The scattering parameter of the tail 1/r⁶ + 4/r¹⁰ outside a hard core in four dimensions, ℓ = 0, bounded by its Born series

In the continuum in four dimensions, H = −∇² + g v(r) (ħ = 1, mass ½), with v(r) = 1/r⁶ + 4/r¹⁰ outside a hard core at r = 1, where the wavefunction vanishes. At zero energy and ℓ = 0 the radial function R approaches 1 − a/r². How tightly do N Born terms confine a at g = 400 and g = −10.7, and what changes with v divided by r²?

Bounds are rounded outwards (lower ones down, upper ones up), as is the limit on the eigenvalues x, but coefficients in formulas go to the nearest. Percentages, except shares of μ, come from the printed numbers.

Expand r²R = Σ(−g)ⁿfₙ from the free solution f₀ = r² − 1. Later orders are bounded and solve −fₙ₊₁″ + fₙ₊₁′/r = v fₙ with fₙ₊₁(1) = 0. Then a = 1 + m₀g − m₁g² + m₂g³ − …, with mₙ = fₙ₊₁(∞).

v f₀ = 1/r⁴ − 1/r⁶ + 4/r⁸ − 4/r¹⁰
f₁ = 7/60 − 1/(8r²) + 1/(24r⁴) − 1/(12r⁶) + 1/(20r⁸)
m₀ = 7/60 ≈ 0.1166667
v f₁ = 7/(60r⁶) − 1/(8r⁸) + 61/(120r¹⁰) − 7/(12r¹²) + 13/(60r¹⁴) − 1/(3r¹⁶) + 1/(5r¹⁸)
f₂ = 107/25200 − 7/(1440r⁴) + 1/(384r⁶) − 61/(9600r⁸) + 7/(1440r¹⁰) − 13/(10080r¹²) + 1/(672r¹⁴) − 1/(1440r¹⁶)
m₁ = 107/25200 ≈ 0.004246032
v f₂ = 107/(25200r⁶) + 611/(50400r¹⁰) + 1/(384r¹²) − 743/(28800r¹⁴) + 11/(720r¹⁶) − 673/(25200r¹⁸) + 211/(10080r²⁰) − 59/(10080r²²) + 1/(168r²⁴) − 1/(360r²⁶)
f₃ = 5183/23166000 − 107/(604800r⁴) − 611/(4032000r⁸) − 1/(46080r¹⁰) + 743/(4838400r¹²) − 11/(161280r¹⁴) + 673/(7257600r¹⁶) − 211/(3628800r¹⁸) + 59/(4435200r²⁰) − 1/(88704r²²) + 1/(224640r²⁴)
m₂ = 5183/23166000 ≈ 0.0002237331
m₃ ≈ 0.00001238287, m₄ ≈ 6.921543×10⁻⁷, m₅ ≈ 3.877556×10⁻⁸, m₆ ≈ 2.173424×10⁻⁹

These are moments of a positive measure μ on the eigenvalues x of the Birman–Schwinger kernel K = √v (−∇²)⁻¹ √v, and a − 1 = ∫ g dμ/(1 + gx). Here Tr K = 11/120 ≈ 0.091667 and Tr K² = 19/5600 ≈ 0.0033929, which exceeds each x², so 0 < x < 1/17.1. For g > −17.1, Jensen's inequality for dμ shows that 1 + (7g/60)/(1 + 107g/2940) is below a for repulsion and above it for attraction. For x dμ it gives a ≤ 1 + 7g/60 − (107g²/25200)/(1 + 36281g/688545). For (1 − 17.1x)dμ, whose mean is (m₁ − 17.1m₂)/(m₀ − 17.1m₁) = 25237/2646215, it gives a ≥ 1 + 0.0526450g/(1 + 25237g/2646215) + 0.0640216g/(1 + 10g/171). With m₀m₂ − m₁² ≈ 8.0734×10⁻⁶, m₀m₃ − m₁m₂ ≈ 4.9469×10⁻⁷ and m₁m₃ − m₂² ≈ 2.5216×10⁻⁹, the two-point Gauss rule sharpens the first formula to 1 + (7g/60 + 0.00290260g²)/(1 + 0.0612740g + 0.000312329g²). Decimals are shown rounded, while these formulas, the Born sums and the bounds use unrounded ones. The tables use such rules for N moments, fixing nodes at the ends of the range as needed (Radau, Lobatto), and gaps are relative to a − 1 as found by direct integration.

At g = 400 the series diverges, its radius being below m₀/m₁ ≈ 27.48:
N | Born sum | lower | upper | gap
1 | 47.67 | 2.91 | 47.7 | 493%
2 | −631.7 | 3.99 | 19.82 | 174%
3 | 13690 | 6.42 | 16.90 | 115%
4 | −303300 | 7.77 | 14.62 | 75%
5 | 6784000 | 8.06 | 11.36 | 36%
6 | −1.520×10⁸ | 9.62 | 11.22 | 18%
7 | 3.409×10⁹ | 9.67 | 10.27 | 6.6%
Direct integration (uncertified) gives 10.09, so the upper bound has 66% of the slack at N = 4.

At g = −10.7 the sector has no bound state, since 10.7 < 17.1:
N | Born sum | lower | upper | gap
1 | −0.2483 | −2.34 | −0.24 | 87%
2 | −0.7345 | −1.55 | −1.04 | 21%
3 | −1.009 | −1.458 | −1.362 | 4.0%
4 | −1.171 | −1.432 | −1.4097 | 0.92%
5 | −1.268 | −1.4170 | −1.41318 | 0.16%
6 | −1.326 | −1.41358 | −1.4133392 | 0.010%
7 | −1.361 | −1.4133524 | −1.41334431 | 0.00034%
Direct integration (uncertified) gives −1.41334444, so the four-term sum misses by 10% and the Gauss rule by 0.15%.

With v divided by r²:
v f₀ = 1/r⁶ − 1/r⁸ + 4/r¹⁰ − 4/r¹²
f₁ = 3/80 − 1/(24r⁴) + 1/(48r⁶) − 1/(20r⁸) + 1/(30r¹⁰)
m₀ = 3/80 = 0.0375
v f₁ = 3/(80r⁸) + 13/(120r¹²) + 1/(48r¹⁴) − 13/(60r¹⁶) + 7/(60r¹⁸) − 1/(5r²⁰) + 2/(15r²²)
f₂ = 13217/13305600 − 1/(1280r⁶) − 13/(14400r¹⁰) − 1/(8064r¹²) + 13/(13440r¹⁴) − 7/(17280r¹⁶) + 1/(1800r¹⁸) − 1/(3300r²⁰)
m₁ = 13217/13305600 ≈ 0.0009933411
m₂ ≈ 0.00003294200, m₃ ≈ 1.127436×10⁻⁶
Now Tr K = 13/240 ≈ 0.054167 and Tr K² = 3379/2661120 ≈ 0.0012698, so 0 < x < 1/28. For g > −28, 1 + 0.0121863g/(1 + 0.00732622g) + 0.0253137g/(1 + g/28) ≤ a ≤ 1 + 3g/80 − 0.000993341g²/(1 + 0.0331628g). At g = 400 that is 2.90 ≤ a ≤ 4.86, around the integrated 3.54, a gap of 77% instead of 115%. The Gauss rule 1 + (3g/80 + 0.000448169g²)/(1 + 0.0384403g + 0.000139794g²) gives a ≥ 3.23. Numerically, the largest x is 1/28.99 instead of 1/17.84, and its share of μ 73% instead of 60%.